Replacing the long-range repulsion in a 12-dot piece of the triangular lattice by a short-range lower bound

The dots, with one orbital each, lie on a triangular grid:

   1   2       3
 4   5   6   7   8
   9  10      11
    12

The 20 nearest-neighbour bonds are 1–2, 4–5–6–7–8, 9–10, 1–4, 1–5, 2–5, 2–6, 3–7, 3–8, 4–9, 5–9, 5–10, 6–10, 7–11, 8–11, 9–12 and 10–12. The Hamiltonian is H = −t Σ hᵢⱼ + U Σ nᵢ↑nᵢ↓ + Σ Vᵢⱼnᵢnⱼ, where hᵢⱼ = Σσ (c†ᵢσ cⱼσ + h.c.) hops along a bond. Here t = 1 and U = 6, so energies are in units of t. The last sum has each pair of dots once. At r spacings apart, Vᵢⱼ is 2/r rounded to 0.01.

E₀ is the lowest energy of this finite extended Hubbard model with four electrons. How much of the repulsion can a short-range model keep, while staying below it as an operator?

Bounds are rounded outwards (lower ones down, upper ones up), and the uniform repulsion W is rounded down. Errors come from the printed numbers.

Up to one-body terms the repulsion is ½Σᵢⱼ Vᵢⱼnᵢnⱼ, with Vᵢᵢ = U. Some of its rows are:
dot 1: 6.00, 2.00, 0.67, 2.00, 2.00, 1.15, 0.76, 0.55, 1.15, 1.00, 0.58, 0.76
dot 2: 2.00, 6.00, 1.00, 1.15, 2.00, 2.00, 1.15, 0.76, 1.00, 1.15, 0.76, 0.76
dot 3: 0.67, 1.00, 6.00, 0.55, 0.76, 1.15, 2.00, 2.00, 0.58, 0.76, 1.15, 0.55
dot 4: 2.00, 1.15, 0.55, 6.00, 2.00, 1.00, 0.67, 0.50, 2.00, 1.15, 0.55, 1.00
dot 5: 2.00, 2.00, 0.76, 2.00, 6.00, 2.00, 1.00, 0.67, 2.00, 2.00, 0.76, 1.15
dot 6: 1.15, 2.00, 1.15, 1.00, 2.00, 6.00, 2.00, 1.00, 1.15, 2.00, 1.15, 1.00

Put xᵢ = nᵢ − ρᵢ, with ρ = (0.27, 0.18, 0.44, 0.29, 0.41, 0.18, 0.5, 0.56, 0.34, 0.25, 0.42, 0.16) rounded from the density of H's numerical ground state and adjusted so that Σxᵢ = 0; all eigenvalues below are on such neutral vectors. If V − W is positive semidefinite on them, dropping ½x·(V − W)x can only lower the energy. This is Onsager's argument, and it leaves the repulsion W and a one-body potential. The simpler model's ground state, tried in the full H, also gives an upper bound. A uniform on-site W can be as large as V's least eigenvalue, 3.199, whose charge pattern is (0.29, −0.33, 0.13, −0.22, −0.14, 0.58, −0.42, 0.03, 0.29, −0.33, 0.13, 0.001). With W = 3.19, the dropped term's mean in H's numerical ground state is spread over V's eigenvectors as follows.

eigenvalue v | ⟨x²⟩ along it | ½(v − 3.19)⟨x²⟩
3.199 | 0.2685 | 0.001
3.371 | 0.3041 | 0.028
3.476 | 0.3262 | 0.047
3.624 | 0.3932 | 0.085
3.839 | 0.2460 | 0.080
4.014 | 0.3420 | 0.141
4.525 | 0.2157 | 0.144
4.829 | 0.3113 | 0.255
5.745 | 0.1977 | 0.253
6.755 | 0.1616 | 0.288
9.358 | 0.0319 | 0.098

A small semidefinite program then chooses, for each of two ranges, a W that is positive semidefinite on neutral vectors and makes that mean nearly least, and V − W ⪰ 0 is checked exactly after rounding. The table has each entry where some W isn't 0.

dot or pair | V | W on-site | W up to one bond
1 | 6.00 | 3.29 | 4.69
2 | 6.00 | 3.23 | 4.42
3 | 6.00 | 3.28 | 4.67
4 | 6.00 | 3.49 | 4.74
5 | 6.00 | 3.33 | 4.37
6 | 6.00 | 2.62 | 4.49
7 | 6.00 | 3.50 | 4.37
8 | 6.00 | 3.86 | 5.08
9 | 6.00 | 3.17 | 4.80
10 | 6.00 | 3.24 | 4.42
11 | 6.00 | 3.28 | 4.71
12 | 6.00 | 3.69 | 4.82
1–2 | 2.00 | 0 | 0.83
1–4 | 2.00 | 0 | 0.90
1–5 | 2.00 | 0 | 0.70
2–5 | 2.00 | 0 | 0.60
2–6 | 2.00 | 0 | 0.76
3–7 | 2.00 | 0 | 0.63
3–8 | 2.00 | 0 | 0.93
4–5 | 2.00 | 0 | 0.65
4–9 | 2.00 | 0 | 0.88
5–6 | 2.00 | 0 | 0.66
5–9 | 2.00 | 0 | 0.68
5–10 | 2.00 | 0 | 0.56
6–7 | 2.00 | 0 | 0.62
6–10 | 2.00 | 0 | 0.69
7–8 | 2.00 | 0 | 0.84
7–11 | 2.00 | 0 | 0.65
8–11 | 2.00 | 0 | 0.95
9–10 | 2.00 | 0 | 0.81
9–12 | 2.00 | 0 | 0.99
10–12 | 2.00 | 0 | 0.79

Each interacting model's energy is certified by Cholesky factorization in every spin sector, in about 2.1 s. The best determinant found gives −4.460, which is 0.612 above the last row's upper bound. Errors are measured from that bound, as shares of this correlation energy.

W | largest eigenvalue of V − W | dropped term's mean in H's state | Σ⟨nᵢ↑nᵢ↓⟩ in the simpler model | E₀ ≥ | E₀ ≤ | lower bound's error
none (Hartree) | 9.36 | 5.883 | 0.63 | −12.827 | 0.592 | 1267%
uniform on-site | 6.17 | 1.420 | 0.14 | −6.740 | −4.327 | 273%
on-site | 5.92 | 1.177 | 0.14 | −6.458 | −4.413 | 226%
up to one bond | 2.48 | 0.236 | 0.16 | −5.316 | −5.062 | 40%
all of V | 0.00 | 0.000 | 0.16 | −5.073 | −5.072 | –

Cutting V off in the fluctuations x, while keeping the one-body potential, isn't safe. Taking U alone or U and the bonds' Vᵢⱼ as W leaves least eigenvalues of −2.80 and −2.97 in V − W, and gives energies of about −2.632 and −4.810, both above E₀.